Slowest relaxation of a stirred mixture of 4 species

N particles react by
A + C ⇌ A + D, k = 2 forward, 2 back
A + D ⇌ 2B, k = 9 forward, 1 back
B + C ⇌ B + D, k = 2 forward, 2 back
2C ⇌ C + D, k = 2 forward, 2 back
2C ⇌ 2D, k = 2 forward, 2 back
C + D ⇌ 2D, k = 2 forward, 2 back
at rates k·nn′/N, or k·n(n − 1)/N for like reactants. Bound the master equation's least nonzero decay rate Δ, over all compositions, as N → ∞.

All bounds are rounded outwards (lower ones down, upper ones up). The percentage width comes from the printed bounds.

Write dp/dt = −Hp/N. Detailed balance holds at A:B:C:D = 1:3:1:1, so H is similar to a sum of positive terms hᵢⱼ, one for each pair of particles. It conserves n(B) + 2n(C) + 2n(D). Two particles: H = [[2,−2,0], [−2,11,−2], [0,−9,2]] on AC,AD,BB; H = [[2,−2], [−2,2]] on BC,BD; H = [[8,−2,−4], [−4,4,−4], [−4,−2,8]] on CC,CD,DD; and H = 0 on any other pair. So a pair term has norm 13.

Upper bounds. The fractions obey a′ = −9ad + b², b′ = 18ad − 2b², c′ = −2ac + 2ad − 2bc + 2bd − 6c² + 6d², d′ = 2ac − 11ad + b² + 2bc − 2bd + 6c² − 6d². Near an equilibrium, linear observables are eigenfunctions up to an error of order 1/√N, so each nonzero eigenvalue x of the linearized dynamics is at least Δ. Among the species present, its matrix is minus the Jacobian. For absent species it is instead minus the rate matrix of one such particle in that background, which counts as lost when a reaction leaves two of them. A search for equilibria with low x gave these examples. By composition A:B:C:D,
1:0:0:0 has [[0,0,0,0], [0,0,0,0], [0,0,2,−2], [0,0,−2,11]], x²(x² − 13x + 18) = 0, so Δ ≤ (13 − √97)/2 ≤ 1.57558.
0:0:1:1 has [[9,0,0,0], [0,0,0,0], [0,0,12,−12], [0,0,−12,12]]/2, x²(2x − 9)(x − 12) = 0, so Δ ≤ 9/2.
36:18:1:1 has [[9,−36,0,324], [−18,72,0,−648], [0,0,120,−120], [9,−36,−120,444]]/56, x²(392x² − 4515x + 7290) = 0, so Δ ≤ 1.943.
1:3:1:1 has [[9,−6,0,9], [−18,12,0,−18], [0,0,20,−20], [9,−6,−20,29]]/6, x²(3x² − 35x + 85) = 0, so Δ ≤ (35 − √205)/6 ≤ 3.448.
1:6:4:4 has [[36,−12,0,9], [−72,24,0,−18], [0,0,62,−62], [36,−12,−62,71]]/15, x²(75x² − 965x + 2666) = 0, so Δ ≤ 4.017.

Lower bounds. H² sums products of pair terms that coincide (≥ 0), share one particle (T) or are disjoint (R ≥ 0). If T + tR ≥ κH for n particles and some fixed t, averaging over the n-subsets of N particles gives T + tR(n − 3)/(N − 3) ≥ κH(N − 2)/(n − 2). For large N the left side is at most H², so Δ ≥ κ/(n − 2). For n = 3, κ is the least generalized eigenvalue away from the zero mode. On the classes of connected states on which H acts:
AAC,AAD,ABB: H = [[4,−4,0], [−4,22,−2], [0,−18,2]], T = [[16,−52,4], [−52,250,−22], [36,−198,18]], κ² − 13κ + 18 = 0, κ = (13 − √97)/2
ABC,ABD,BBB: H = [[4,−4,0], [−4,13,−6], [0,−9,6]], T = [[16,−34,12], [−34,88,−36], [18,−54,24]], (κ − 1)(κ − 7) = 0, κ = 1
ACC,ACD,ADD,BBC,BBD: H = [[12,−4,−4,0,0], [−8,17,−8,−2,0], [−4,−4,30,0,−2], [0,−9,0,6,−4], [0,0,−18,−4,6]], T = [[88,−58,−80,4,8], [−116,188,−260,−20,20], [−80,−130,610,16,−46], [36,−90,144,32,−32], [72,90,−414,−32,50]], 67κ⁴ − 2381κ³ + 22624κ² − 48624κ − 51408 = 0, κ = −0.7636
BCC,BCD,BDD: H = [[12,−4,−4], [−8,8,−8], [−4,−4,12]], T = [[88,−40,−8], [−80,80,−80], [−8,−40,88]], (κ − 6)(κ − 10) = 0, κ = 6
CCC,CCD,CDD,DDD: H = [[24,−4,−4,0], [−12,16,−8,−12], [−12,−8,16,−12], [0,−4,−4,24]], T = [[408,−96,−72,96], [−288,264,−96,−216], [−216,−96,264,−288], [96,−72,−96,408]], (κ − 12)(κ − 16)(κ − 21) = 0, κ = 12
That proves nothing.
For n = 4, t = 1, κ is the least generalized eigenvalue away from the zero mode. On the worst classes of connected states on which H acts:
AAAC,AAAD,AABB: H = [[6,−6,0], [−6,33,−2], [0,−27,2]], T + R = [[48,−156,8], [−156,750,−44], [108,−594,36]], κ² − 26κ + 72 = 0, κ = 13 − √97
AABC,AABD,ABBB: H = [[6,−6,0], [−6,24,−6], [0,−18,6]], T + R = [[48,−120,24], [−120,426,−102], [72,−306,78]], κ² − 21κ + 56 = 0, κ = (21 − √217)/2
AACC,AACD,AADD,ABBC,ABBD,BBBB: H = [[16,−6,−4,0,0,0], [−12,30,−12,−2,0,0], [−4,−6,52,0,−2,0], [0,−18,0,8,−6,0], [0,0,−36,−6,17,−12], [0,0,0,0,−9,12]], T + R = [[224,−184,−144,8,8,0], [−368,746,−800,−50,32,0], [−144,−400,2204,24,−112,24], [144,−450,432,90,−108,48], [144,288,−2016,−108,324,−192], [0,0,324,36,−144,120]], κ = 2.591
ABCC,ABCD,ABDD,BBBC,BBBD: H = [[16,−6,−4,0,0], [−12,21,−12,−6,0], [−4,−6,34,0,−6], [0,−9,0,12,−6], [0,0,−18,−6,12]], T + R = [[224,−148,−72,24,24], [−296,440,−512,−120,96], [−72,−256,962,72,−198], [72,−180,216,144,−120], [72,144,−594,−120,198]], 63κ⁴ − 3876κ³ + 75296κ² − 515932κ + 865568 = 0, κ = 2.444
ACCC,ACCD,ACDD,ADDD,BBCC,BBCD,BBDD: H = [[30,−6,−4,0,0,0,0], [−18,31,−12,−12,−2,0,0], [−12,−12,40,−18,0,−2,0], [0,−4,−6,57,0,0,−2], [0,−9,0,0,18,−6,−4], [0,0,−18,0,−12,14,−12], [0,0,0,−27,−4,−6,18]], T + R = [[768,−260,−152,144,8,8,0], [−780,968,−592,−672,−72,32,32], [−456,−592,1490,−1428,48,−82,56], [144,−224,−476,2766,16,24,−124], [108,−324,216,216,288,−136,−16], [216,288,−738,648,−272,290,−272], [0,144,252,−1674,−16,−136,324]], κ = 3.131
So Δ ≥ 1.22.

Lower bounds on Δ as n grows. Knabe's version uses only the n-particle gap ε and the pair term's norm, and the other columns are κ/(n − 2):
n | largest matrix | gap ε of H ≥ | Knabe (ε − 13)/(n − 2) | t = 0 | t = 1 | t = 100 | seconds
3 | 5 | 3.607 | none | fails (≈ −0.76) | fails (≈ −0.76) | fails (≈ −0.76) | 0.03
4 | 7 | 5.194 | none | 1.12 | 1.22 | 1.34 | 0.07
5 | 9 | 6.776 | none | 1.57557 | 1.57557 | 1.57557 | 0.09
7 | 15 | 9.933 | none | 1.57557 | 1.57557 | 1.57557 | 0.1
10 | 26 | 14.66 | 0.2075 | 1.57557 | 1.57557 | 1.57557 | 0.2
15 | 51 | 22.54 | 0.733 | 1.57557 | 1.57557 | 1.57557 | 0.4
25 | 126 | 38.3 | 11/10 | 1.57557 | 1.57557 | 1.57557 | 2

So 1.57557 ≤ Δ ≤ 1.57558, a width of under 0.001% of the upper bound. A worst state (uncertified) at n = 25, t = 100 has mean composition 96:<1:4:<1%, against 100:0:0:0% for the best equilibrium above.